Ising model on the checkerboard lattice, with J₁, J₂, J₄, J₅, J₅′ and h

The infinite checkerboard lattice consists of the integer points (x, y) with x + y odd, with metric R² = x² + y². Only symmetries that also keep the grid of points with x and y both even count. Each site has a spin σ = ±1, and H = Σ J σᵢσⱼ − Σ h σᵢ, counting each pair once, with couplings labelled by symmetry class.

class | R² | example | pairs per site
1 | 2 | (1,0) to (0,1) | 2
2 | 4 | (−1,0) to (1,0) | 1
4 | 10 | (3,0) to (0,1) | 4
5 | 16 | (−3,0) to (1,0) | 1
5′ | 16 | (0,1) to (4,1) | 1

Bound the ground-state energy per site, E₀, for (J₁, J₂, J₄, J₅, J₅′, h) = (3, −1, −1, 1, 1, 1), (6, 2, −1, −1, −1, 17), (5, 3, 1, 1, 4, 26), (4, 2, 1, 1, 1, 27) and (5, 2, 1, 1, −1, 32).

With spatial averages M = ⟨σ⟩ and C = ⟨σᵢσⱼ⟩, the energy per site is E = 2J₁C₁ + J₂C₂ + 4J₄C₄ + J₅C₅ + J₅′C₅′ − hM. An inequality that holds in every state of a small cluster can be averaged over all the cluster's symmetry images. That makes it a linear constraint on these moments in any configuration, periodic or not. Below, a, b, c, … are the values on a cluster's sites, in order, and brackets give the classes of their pairs. Each step adds a constraint that the last optimum violates, and minimizes E again. The steps were picked from a wider search, with the final certificate known.

For (3, −1, −1, 1, 1, 1), E = −M + 6C₁ − C₂ − 4C₄ + C₅ + C₅′. Term by term, E ≥ −14 at the moments (M, C₁, C₂, C₄, C₅, C₅′) = (1, −1, 1, 1, −1, −1).
On the pair a (−3,0), b (1,0) [in class 5], L₁ = ⟨(1−a)(1−b)⟩ = 1 − 2M + C₅ ≥ 0. It was −2 at the last optimum; now linear programming gives E ≥ −13 at (0, −1, 1, 1, −1, −1).
On the triangle a (1,0), b (3,0), c (0,1) [ac in class 1; ab in 2; bc in 4], ⟨(a−b+c)²⟩ = 3 + 2C₁ − 2C₂ − 2C₄ ≥ 1, as the sum is odd, so L₂ = 1 + C₁ − C₂ − C₄ ≥ 0. It was −2; now E ≥ −11 at (0, −1, −1, 1, −1, −1).
On (−1,0), (1,0), (0,1) [ac, bc in 1; ab in 2], (a+b+c)² ≥ 1 gives L₃ = 1 + 2C₁ + C₂ ≥ 0. It was −2; now E ≥ −23/3 at (0, −1/3, −1/3, 1, −1, −1).
On (1,0), (0,1), (4,1) [ab in 1; ac in 4; bc in 5′], (b+c−a)² ≥ 1 gives L₄ = 1 − C₁ − C₄ + C₅′ ≥ 0. It was −2/3; now E ≥ −7 at (0, −1/2, 0, 1/2, −1, −1).
The certificate is E + 7 = (1/2)L₁ + 3L₂ + 2L₃ + L₄ + (1/2)(1 + C₅), in which no term is negative. From above, a search of periodic cells suggests σ = −1 only where 3x + y ≡ 1, 3 mod 8 (8-site cell). Per cell 12 of 16, 4 of 8, 8 of 32, 8 of 8 and 8 of 8 pairs are antiparallel, which matches the optimum, so E₀ = −7.
Relative to the ordering energy (a uniformly random configuration’s energy minus this one’s), 7, the gap went 100%, 86%, 57%, 9.5%, 0, and dropping one constraint reopens it to 14% (L₁), 86% (L₂), 57% (L₃) or 9.5% (L₄). For general couplings the multipliers are h/2 on L₁, (J₁ − J₂ − 2J₄)/2 on L₂, (J₁ + J₂ − 2J₄)/2 on L₃, (J₂ − J₁ − 6J₄)/2 on L₄, (2J₅ − h)/2 on (1 + C₅) and (J₁ − J₂ + 6J₄ + 2J₅′)/2 on (1 + C₅′). Varying h alone, the proof holds for 0 ≤ h ≤ 2.

For (6, 2, −1, −1, −1, 17), E = −17M + 12C₁ + 2C₂ − 4C₄ − C₅ − C₅′. With L₁ to L₄, E ≥ −83/3 at (1, −1/3, −1/3, 1, 1, 1).
On (1,0), (0,1) [in class 1], L₅ = ⟨(1−a)(1−b)⟩ = 1 − 2M + C₁ ≥ 0. It was −4/3; now E ≥ −33/2 at (1/2, 0, −1, 1, 1, 1).
On (0,−1), (3,0), (0,1) [ac in 2; ab, bc in 4], (a−b+c)² ≥ 1 gives L₆ = 1 + C₂ − 2C₄ ≥ 0. It was −2; now E ≥ −57/4 at (1/4, −1/2, 0, 1/2, 1, 1).
On the sites of L₄, (a+b−c)² ≥ 1 gives L₇ = 1 + C₁ − C₄ − C₅′ ≥ 0. It was −1; now E ≥ −53/4 at (1/4, −1/2, 0, 1/2, 1, 0).
On (−3,0), (1,0), (0,1) [bc in 1; ac in 4; ab in 5], (b+c−a)² ≥ 1 gives L₈ = 1 + C₁ − C₄ − C₅ ≥ 0. It was −1; now E ≥ −25/2 at (1/2, 0, −1, 0, 1, 1).
On (−1,0), (1,0) [in class 2], L₉ = ⟨(1−a)(1−b)⟩ = 1 − 2M + C₂ ≥ 0. It was −1; now E ≥ −37/3 at (1/3, −1/3, −1/3, 1/3, 1/3, 1/3).
On the square a (0,−1), b (−1,0), c (1,0), d (0,1) [ab, ac, bd, cd in 1; ad, bc in 2], ⟨(a+b+c+d−1)²⟩ = 5 − 8M + 8C₁ + 4C₂ ≥ 1, so L₁₀ = 1 − 2M + 2C₁ + C₂ ≥ 0. It was −2/3; now E ≥ −58/5 at (2/5, −1/5, 1/5, 3/5, 1/5, 1/5).
On a (0,−1), b (1,0), c (3,0), d (0,1) [ab, bd in 1; ad, bc in 2; ac, cd in 4], ⟨(a+b−c+d−1)²⟩ = 5 − 4M + 4C₁ − 4C₄ ≥ 1, so L₁₁ = 1 − M + C₁ − C₄ ≥ 0. It was −1/5; now E ≥ −23/2 at (1/2, 0, 0, 1/2, 1/2, 1/2).
On a (0,−1), b (−3,0), c (1,0), d (0,1) [ac, cd in 1; ad in 2; ab, bd in 4; bc in 5], ⟨(a−b+c+d−1)²⟩ = 5 − 4M + 4C₁ + 2C₂ − 4C₄ − 2C₅ ≥ 1, so L₁₂ = 2 − 2M + 2C₁ + C₂ − 2C₄ − C₅ ≥ 0. It was −1/2; now E ≥ −11 at (1/2, 0, 0, 1/2, 0, 1/2).
The certificate is E + 11 = 6L₅ + L₇ + L₁₀ + L₁₁ + L₁₂. Take σ = −1 only where y ≡ 0 mod 3 (6-site cell). Per cell 8 of 12, 2 of 6, 8 of 24, 2 of 6 and 2 of 6 pairs are antiparallel, and the moments are (1/3, −1/3, 1/3, 1/3, 1/3, 1/3), so E₀ = −11.
Relative to the ordering energy, 11, the gap went 152%, 50%, 30%, 20%, 14%, 12%, 5.5%, 4.5%, 0, and dropping one constraint reopens it to 55% (L₅), 6.1% (L₇), 6.1% (L₁₀), 1.8% (L₁₁) or 4.5% (L₁₂). The simpler choice of σ = −1 only at (0,1), with periods (2,2), (2,−2) (4-site √2×√2 cell) has moments (1/2, 0, 0, 0, 1, 1), so the certificate's nonzero term is L₁₁ = 1/2, and it lies 1/2 above the lower bound.

For (5, 3, 1, 1, 4, 26), E = −26M + 10C₁ + 3C₂ + 4C₄ + C₅ + 4C₅′. With L₁ to L₁₂, E ≥ −21 at (1/2, 0, 0, −1, 0, −1).
On (0,1), (4,1) [in class 5′], L₁₃ = ⟨(1−a)(1−b)⟩ = 1 − 2M + C₅′ ≥ 0. It was −1; now E ≥ −17 at (1/2, 0, 0, −1, 0, 0).
On the sites of L₆, (a+b+c)² ≥ 1 gives L₁₄ = 1 + C₂ + 2C₄ ≥ 0. It was −1; now E ≥ −16 at (0, −1, 1, −1, −1, −1).
On a (1,0), b (3,0), c (0,1), d (4,1) [ac, bd in 1; ab in 2; ad, bc in 4; cd in 5′], ⟨(a+b+c+d−1)²⟩ = 5 − 8M + 4C₁ + 2C₂ + 4C₄ + 2C₅′ ≥ 1, so L₁₅ = 2 − 4M + 2C₁ + C₂ + 2C₄ + C₅′ ≥ 0. It was −2; now E ≥ −13 at (1/2, 0, 0, 0, 0, 0).
On a (0,−1), b (−1,0), c (1,0), d (3,0), e (0,1) [ab, ac, be, ce in 1; ae, bc, cd in 2; ad, de in 4; bd in 5], ⟨(a+b+c+d+e−2)²⟩ = 9 − 20M + 8C₁ + 6C₂ + 4C₄ + 2C₅ ≥ 1, so L₁₆ = 4 − 10M + 4C₁ + 3C₂ + 2C₄ + C₅ ≥ 0. It was −1; now E ≥ −38/3 at (1/3, −1/3, 1/3, 0, −1/3, −1/3).
The certificate is E + 38/3 = (2/3)L₁ + (14/3)L₅ + (1/3)L₁₀ + (7/3)L₁₃ + (5/3)L₁₅ + (1/3)L₁₆. Take σ = −1 only where 5x + y ≡ 1, 3 mod 12 (12-site cell). Per cell 16 of 24, 4 of 12, 24 of 48, 8 of 12 and 8 of 12 pairs are antiparallel, which matches the optimum, so E₀ = −38/3.
Relative to the ordering energy, 38/3, the gap went 66%, 34%, 26%, 2.6%, 0, and dropping one constraint reopens it to 2.6% (L₁), 17% (L₅), 1.1% (L₁₀), 16% (L₁₃), 26% (L₁₅) or 2.6% (L₁₆). As C₂ = 1/3 − (1/3)L₁ − (4/3)L₅ + (1/3)L₁₀ + (1/3)L₁₃ − (1/3)L₁₅ + (1/3)L₁₆, any configuration within ε of E₀ has 1/3 − (1/2)ε ≤ C₂ ≤ 1/3 + ε.

For (4, 2, 1, 1, 1, 27), E = −27M + 8C₁ + 2C₂ + 4C₄ + C₅ + C₅′. With L₁ to L₁₆, E ≥ −19 at (1, 1, 1, −1, 1, 1).
On (3,0), (0,1) [in class 4], L₁₇ = ⟨(1−a)(1−b)⟩ = 1 − 2M + C₄ ≥ 0. It was −2; now E ≥ −13 at (3/5, 1/5, 1/5, 1/5, 1/5, 1/5).
On a (0,−1), b (2,−1), c (−1,0), d (1,0), e (3,0), f (0,1), g (−1,2), k (0,3), add these lines, whose means follow the arrows:
  −2(b + g) − 4(a + c + d + e + f + k) → −28M
  ac + ad + bd + be + cf + df + fg + gk → 8C₁
  af + cd + de + fk → 4C₂
  ae + ag + bc + ck + dk + ef → 6C₄
  ak + ce → 2C₅
  ek − bg → 0, in a further class 6, with R² = 18
Over 2⁸ states the least sum is −12, so L₁₈ = 6 − 14M + 4C₁ + 2C₂ + 3C₄ + C₅ ≥ 0. It was −2/5; now E ≥ −38/3 at (2/3, 1/3, 1/3, 1/3, 1/3, 1/3).
The certificate is E + 38/3 = (1/6)L₁ + (14/3)L₅ + (1/3)L₉ + L₁₃ + (3/2)L₁₇ + (5/6)L₁₈. Take σ = −1 only where 2x + y ≡ 1 mod 6 (6-site cell). Per cell 4 of 12, 2 of 6, 8 of 24, 2 of 6 and 2 of 6 pairs are antiparallel, which matches the optimum, so E₀ = −38/3.
Relative to the ordering energy, 38/3, the gap went 50%, 2.6%, 0, and dropping one constraint reopens it to 2.6% (L₁), 9.4% (L₅), 1.1% (L₉), 6.0% (L₁₃), 7.9% (L₁₇) or 2.6% (L₁₈). For general couplings the multipliers are (4J₅ + h − 4J₁ − 2J₂ − 8J₄ − 2J₅′)/6 on L₁, (2h − 2J₁ − 4J₂ − 16J₄ − 4J₅ − 4J₅′)/3 on L₅, (J₂ + h − 4J₁ − 8J₄ − 2J₅ − 2J₅′)/3 on L₉, J₅′ on L₁₃, (h − 4J₁ − 2J₂ − 2J₅ − 2J₅′)/2 on L₁₇ and (4J₁ + 2J₂ + 8J₄ + 2J₅ + 2J₅′ − h)/6 on L₁₈. Varying h alone, the proof holds for 26 ≤ h ≤ 32. Below 26 the structure is beaten by σ = −1 only where 2x + y ≡ 0, 2 mod 8 (8-site cell), with moments (1/2, 0, 0, 0, 1, 0). Above 32 it is beaten by σ = +1 everywhere, with moments (1, 1, 1, 1, 1, 1).

For (5, 2, 1, 1, −1, 32), E = −32M + 10C₁ + 2C₂ + 4C₄ + C₅ − C₅′. With L₁ to L₁₈, E ≥ −50/3 at (2/3, 1/3, 1/3, 1/3, 1/3, 1).
The certificate is E + 50/3 = (2/3)L₁ + (26/3)L₅ + (4/3)L₉ + 3L₁₇ + (1/3)L₁₈ + (1 − C₅′). Take σ = −1 only where y ≡ 1 mod 6 (6-site cell). Per cell 4 of 12, 2 of 6, 8 of 24, 2 of 6 and 0 of 6 pairs are antiparallel, which matches the optimum, so E₀ = −50/3.
Relative to the ordering energy, 50/3, dropping one constraint reopens the gap to 8.0% (L₁), 9.7% (L₅), 3.2% (L₉), 12% (L₁₇) or 0.80% (L₁₈). As C₁ = 1/3 − (1/3)L₁ − (1/3)L₅ − (2/3)L₉ − L₁₇ + (1/3)L₁₈, any configuration within ε of E₀ has 1/3 − (1/2)ε ≤ C₁ ≤ 1/3 + ε.

The searches whose results were kept took 0.6 s.